Sturmian bounds for H₉⁸⁺ as a piece of the square lattice

Nuclei 1–9, each of charge 1, are fixed in the xy plane at (0,0), (0,1), (1,1), (2,0), (2,1), (2,2), (2,3), (3,1) and (3,3). An electron in ℝ³, at distances r₁, …, r₉ from them, has H = −½Δ − 1/r₁ − … − 1/r₉ in atomic units. We enclose its ground energy E.

Bounds are rounded outwards (lower ones down, upper ones up), and the ratios Mv/v up for E's lower bound and down for its upper one. Gaps and percentages of −E come from the printed bounds.

The point group C₂v makes the sites within {1,9}, {2,7}, {3,6} and {4,8} equivalent. The table gives the distances Rᵢⱼ, the potential of the other charges Zⱼ, and ⟨H⟩ (rounded up) in each nucleus's own 1s orbital. Distances, overlaps and matrices are shown rounded, but used unrounded.
site | to 1,9 | to 2,7 | to 3,6 | to 4,8 | to 5 | Σ Zⱼ/Rᵢⱼ | 1s energy
1 | 4.24 | 1, 3.61 | 1.41, 2.83 | 2, 3.16 | 2.24 | 3.84 | −3.91
2 | 1, 3.61 | 2.83 | 1, 2.24 | 2.24, 3 | 2 | 4.36 | −4.24
3 | 1.41, 2.83 | 1, 2.24 | 1.41 | 1.41, 2 | 1 | 5.42 | −5.02
4 | 2, 3.16 | 2.24, 3 | 1.41, 2 | 1.41 | 1 | 4.51 | −4.46
5 | 2.24 (×2) | 2 (×2) | 1 (×2) | 1 (×2) | – | 5.89 | −5.22
Site 5 gives E ≤ −5.22, and merging all 9 units of charge gives E ≥ −40.5.

In the inner product of −½Δ + k²/2, k/rᵢ = Σₙ Pᵢₙ/n, where Pᵢₙ projects on the n² Sturmians of shell n about site i (hydrogen orbitals, all with exponent k). So H ≥ −k²/2 exactly when K = Σ ZᵢPᵢₙ/n is at most k (Birman–Schwinger). Past shell N, replacing 1/n by 1/(N+1) raises K and gives a lower bound on E, while replacing it by 0 gives an upper bound. As Σₙ Pᵢₙ = 1, either leaves a finite matrix.

For N = 1, K ≤ 4.5 + ½Σ ZᵢPᵢ₁, and that sum's nonzero eigenvalues are those of Mᵢⱼ = S(Rᵢⱼ)Zⱼ, with the overlap S(R) = (1+kR)e^(−kR). For a positive v, the top one lies between the least and greatest (Mv)ᵢ/vᵢ (Collatz–Wielandt). At k = 5.1, S(1) = 0.037, S(1.41) = 0.0061 and the rest are under 0.0005. Here are M, with its columns summed over equivalent sites, and a v:
M | 1,9 | 2,7 | 3,6 | 4,8 | 5 | v | Mv/v
1 | 1.000 | 0.037 | 0.006 | <0.001 | <0.001 | 1 | 1.044
2 | 0.037 | 1.000 | 0.037 | <0.001 | <0.001 | 1 | 1.076
3 | 0.006 | 0.037 | 1.006 | 0.006 | 0.037 | 1 | 1.094
4 | <0.001 | <0.001 | 0.006 | 1.006 | 0.037 | 1 | 1.051
5 | <0.001 | 0.001 | 0.074 | 0.074 | 1 | 1 | 1.150
So K ≤ 4.5 + 1.150/2 ≤ 5.1, and E ≥ −13.005.
For the upper bound, K ≥ Σ ZᵢPᵢ₁. At k = 2.15, S(1) = 0.367, S(1.41) = 0.193, S(2) = 0.072, S(2.24) = 0.047, S(2.83) = 0.016, S(3) = 0.012, S(3.16) = 0.0087, S(3.61) = 0.0038 and S(4.24) = 0.0011. Here are M, with its columns summed over equivalent sites, and a v:
M | 1,9 | 2,7 | 3,6 | 4,8 | 5 | v | Mv/v
1 | 1.001 | 0.371 | 0.209 | 0.081 | 0.047 | 2 | 2.384
2 | 0.371 | 1.016 | 0.414 | 0.059 | 0.072 | 3 | 2.176
3 | 0.209 | 0.414 | 1.193 | 0.265 | 0.367 | 5 | 2.177
4 | 0.081 | 0.059 | 0.265 | 1.193 | 0.367 | 4 | 2.159
5 | 0.095 | 0.144 | 0.734 | 0.734 | 1 | 6 | 2.204
So K reaches 2.159 ≥ 2.15, and E ≤ −2.31125.

More shells, with k tuned, give these bounds in interval arithmetic. Only functions invariant under C₂v are needed, as the ground state is positive.
N | functions | tail 9/(N+1) | lower | upper | gap/(−E) | time
1 | 5 | 9/2 | −12.8 | −2.3 | 173% | 40 ms
2 | 19 | 3 | −7.72 | −3.65 | 67% | 40 ms
3 | 47 | 9/4 | −6.55 | −4.69 | 31% | 30 ms
4 | 93 | 9/5 | −6.22 | −5.39 | 14% | 40 ms
6 | 258 | 9/7 | −6.10 | −5.97 | 2.1% | 60 ms
8 | 550 | 1 | −6.080 | −6.050 | 0.49% | 0.2 s
12 | 1659 | 9/13 | −6.0734 | −6.0662 | 0.12% | 3.4 s
From N = 8 to 12 the gap falls like N^−3.5. The upper bound passes site 5's −5.22 by N = 4. An uncertified Ritz calculation in 423 Gaussians gives −6.0707.

A cut only misprices the weight beyond it. Here, uncertified, are the N = 12 trial state's weights ⟨Pᵢₙ⟩ in percent, the Gaussians' ⟨1/rᵢ⟩ = −∂E/∂Zᵢ, and the same derivative of the N = 2 lower bound.
site | n=1 | 2 | 3 | 4 | 5 | 6 | 7 | n>7 | ⟨1/rᵢ⟩ | at N=2
1 | 0.6 | 3.6 | 12.1 | 23.8 | 27.8 | 18.9 | 7.6 | 5.6 | 0.483 | 1.10
2 | 2.1 | 8.1 | 19.7 | 28.9 | 24.7 | 11.0 | 2.7 | 2.8 | 0.580 | 1.15
3 | 21.0 | 33.1 | 30.4 | 12.1 | 2.2 | 0.5 | 0.2 | 0.5 | 1.09 | 1.54
4 | 7.6 | 24.0 | 36.2 | 22.8 | 6.0 | 1.5 | 0.8 | 1.1 | 0.829 | 1.35
5 | 42.1 | 39.4 | 14.5 | 2.4 | 1.1 | 0.1 | 0.1 | 0.3 | 1.43 | 2.14
So ⟨−½Δ⟩ ≈ −6.071 + 2×0.483 + 2×0.580 + 2×1.09 + 2×0.829 + 1.43 ≈ 1.3. Cutting only some sites from 8 shells to 2 drops the lower bound from −6.080 to −6.633 for {1,9} (9.1% of −E), −6.511 for {2,7} (7.1%), −6.261 for {4,8} (3.0%), −6.158 for {3,6} (1.3%) and −6.092 for {5} (0.20%).

Changing the charge of {3,6}, at N = 8:
charge | E
0.25 | [−4.605, −4.580]
0.5 | [−5.062, −5.038]
0.75 | [−5.553, −5.527]
1 | [−6.080, −6.050]
1.25 | [−6.646, −6.607]
1.5 | [−7.253, −7.197]
E is concave in it, with slope −2⟨1/r₃⟩. So the chords from 1 to 0.75 and 1.25 prove 0.99 ≤ ⟨1/r₃⟩ ≤ 1.20.